The best order of 6 unequal parallel dipoles in a linear harmonic trap

6 classical particles move on the x axis: 3 of kind A (moment q = 1, trap energy 0.5x²), 1 of kind B (moment q = 2, trap energy x²), 1 of kind C (moment q = 6, trap energy 3x²) and 1 of kind D (moment q = 9, trap energy 4.5x²). A pair at distance r adds qq′/r³. Find the order in the ground state, and enclose its energy E₀.

Bounds, including the cost of other orders, are rounded outwards (lower ones down, upper ones up), and the closest rival's energy down and its slack up. Percentages come from the printed bounds.

Clusters first. Write each trap energy as kx²/2. The k total 20, so Lagrange's identity bounds the trap energy below by Σ_pairs kk′r²/40, and each pair can be minimized alone.
pair | number | energy | best r | minimum
AA | 3 | (1/40)r² + 1/r³ | 2.268 | 0.2143
AB | 3 | (1/20)r² + 2/r³ | 2.268 | 0.4286
AC | 3 | (3/20)r² + 6/r³ | 2.268 | 1.2859
AD | 3 | (9/40)r² + 9/r³ | 2.268 | 1.9288
BC | 1 | (3/10)r² + 12/r³ | 2.268 | 2.5718
BD | 1 | (9/20)r² + 18/r³ | 2.268 | 3.8576
CD | 1 | (27/20)r² + 54/r³ | 2.268 | 11.5729
So E₀ ≥ 29.57. The sum of a triple's three such pair energies has the minimum (certified as below) AAA 0.849 (×1), ABA 1.315 (×3), ACA 3.069 (×3), ADA 4.363 (×3), ACB 4.830 (×3), ADB 6.781 (×3), ADC 16.337 (×3), BDC 21.015 (×1). Each pair lies in 4 triples, and dividing the total by 4 gives E₀ ≥ 32.98. The 15 clusters of 4, divided by 6, give 37.61. The 6 clusters of 5, divided by 4, give 41.78.

In a fixed order each pair energy is convex in x′ − x, so it lies above its tangent at trial positions, a constant force 3qq′/r⁴. The particles then decouple. With G the net force on one from the others, minimizing kx²/2 − Gx gives E ≥ E_trial − Σ (kx − G)²/(2k) for that whole order. Take AACDBA at −3.61, −2.6, −1.25, 0.63, 2.28, 3.47. For each later particle, a row gives the distance, the pair energy and the force on that particle.
A₁ | 1.01, 0.971, 2.883 | 2.36, 0.456, 0.58 | 4.24, 0.118, 0.084 | 5.89, 0.01, 0.005 | 7.08, 0.003, 0.001
A₂ | 1.35, 2.439, 5.419 | 3.23, 0.267, 0.248 | 4.88, 0.017, 0.011 | 6.07, 0.004, 0.002
C₃ | 1.88, 8.127, 12.968 | 3.53, 0.273, 0.232 | 4.72, 0.057, 0.036
D₄ | 1.65, 4.007, 7.285 | 2.84, 0.393, 0.415
B₅ | 1.19, 1.187, 2.992
particle | G | kx | slack
A₁ | −3.553 | −3.61 | 0.0016
A₂ | −2.797 | −2.6 | 0.019
C₃ | −7.237 | −7.5 | 0.0058
D₄ | 5.6 | 5.67 | 0.00027
B₅ | 4.541 | 4.56 | 9.0×10⁻⁵
A₆ | 3.446 | 3.47 | 0.00029
The rows' pair energies sum to 1.558 + 2.727 + 8.457 + 4.4 + 1.187, and the trap adds 27.588. The minimum for AACDBA is therefore in [45.889, 45.918].

trial for AACDBA | lower | upper | gap/E₀
equal spacing 1.4 from −3.7, matched to the equilibrium | −94 | 54 | 322%
equilibrium rounded to 0.1 | 44.0 | 46.1 | 4.6%
equilibrium rounded to 0.01 | 45.889 | 45.918 | 0.063%
equilibrium rounded to 0.001 | 45.91570 | 45.91603 | 0.00072%
Measured from the final upper bound, the cluster bounds leave 36%, 28%, 18% and 9.0%.

The closest rival, AADCBA, taken at −3.46, −2.44, −0.92, 0.95, 2.42, 3.6, has the unbalanced forces −0.014, 0.004, 0.24, −0.343, 0.225, −0.072, so it can't go below its energy less its slack, 46.284 − 0.029 = 46.255. Certifying all 60 orders (up to reflection) at their equilibria, in interval arithmetic, took 0.1 s. The table has the lowest 14 and the highest two.
rank | order | spacings | E, at least
1 | AACDBA | 1.00, 1.36, 1.88, 1.65, 1.19 | 45.91601
2 | AADCBA | 1.02, 1.52, 1.86, 1.48, 1.17 | 46.282
3 | AACDAB | 1.00, 1.36, 1.87, 1.42, 1.06 | 46.864
4 | AABDCA | 0.98, 1.02, 1.55, 1.90, 1.57 | 46.878
5 | AAADCB | 0.98, 0.88, 1.40, 1.88, 1.60 | 47.21
6 | AADCAB | 1.02, 1.52, 1.86, 1.27, 1.04 | 47.35
7 | ABADCA | 1.15, 0.98, 1.35, 1.90, 1.57 | 47.39
8 | AAACDB | 0.97, 0.86, 1.25, 1.86, 1.79 | 47.97
9 | ABDACA | 1.18, 1.64, 1.29, 1.18, 1.55 | 48.20
10 | AABCDA | 0.97, 1.01, 1.39, 1.85, 1.75 | 48.37
11 | ACDAAB | 1.56, 1.89, 1.33, 0.82, 1.01 | 48.79
12 | AADBCA | 1.02, 1.51, 1.45, 1.34, 1.54 | 48.79
13 | AADACB | 1.02, 1.51, 1.28, 1.17, 1.58 | 48.87
14 | ABACDA | 1.14, 0.96, 1.20, 1.85, 1.75 | 49.01
59 | CAAABD | 1.08, 0.69, 0.68, 0.80, 1.37 | 67.48
60 | CBAAAD | 1.27, 0.80, 0.67, 0.68, 1.17 | 67.63
The first equilibrium's energy is at most 45.91602. So 45.91601 ≤ E₀ ≤ 45.91602, and the ground state is AACDBA. Any inequivalent order costs at least 0.36 more, about 0.78% of E₀.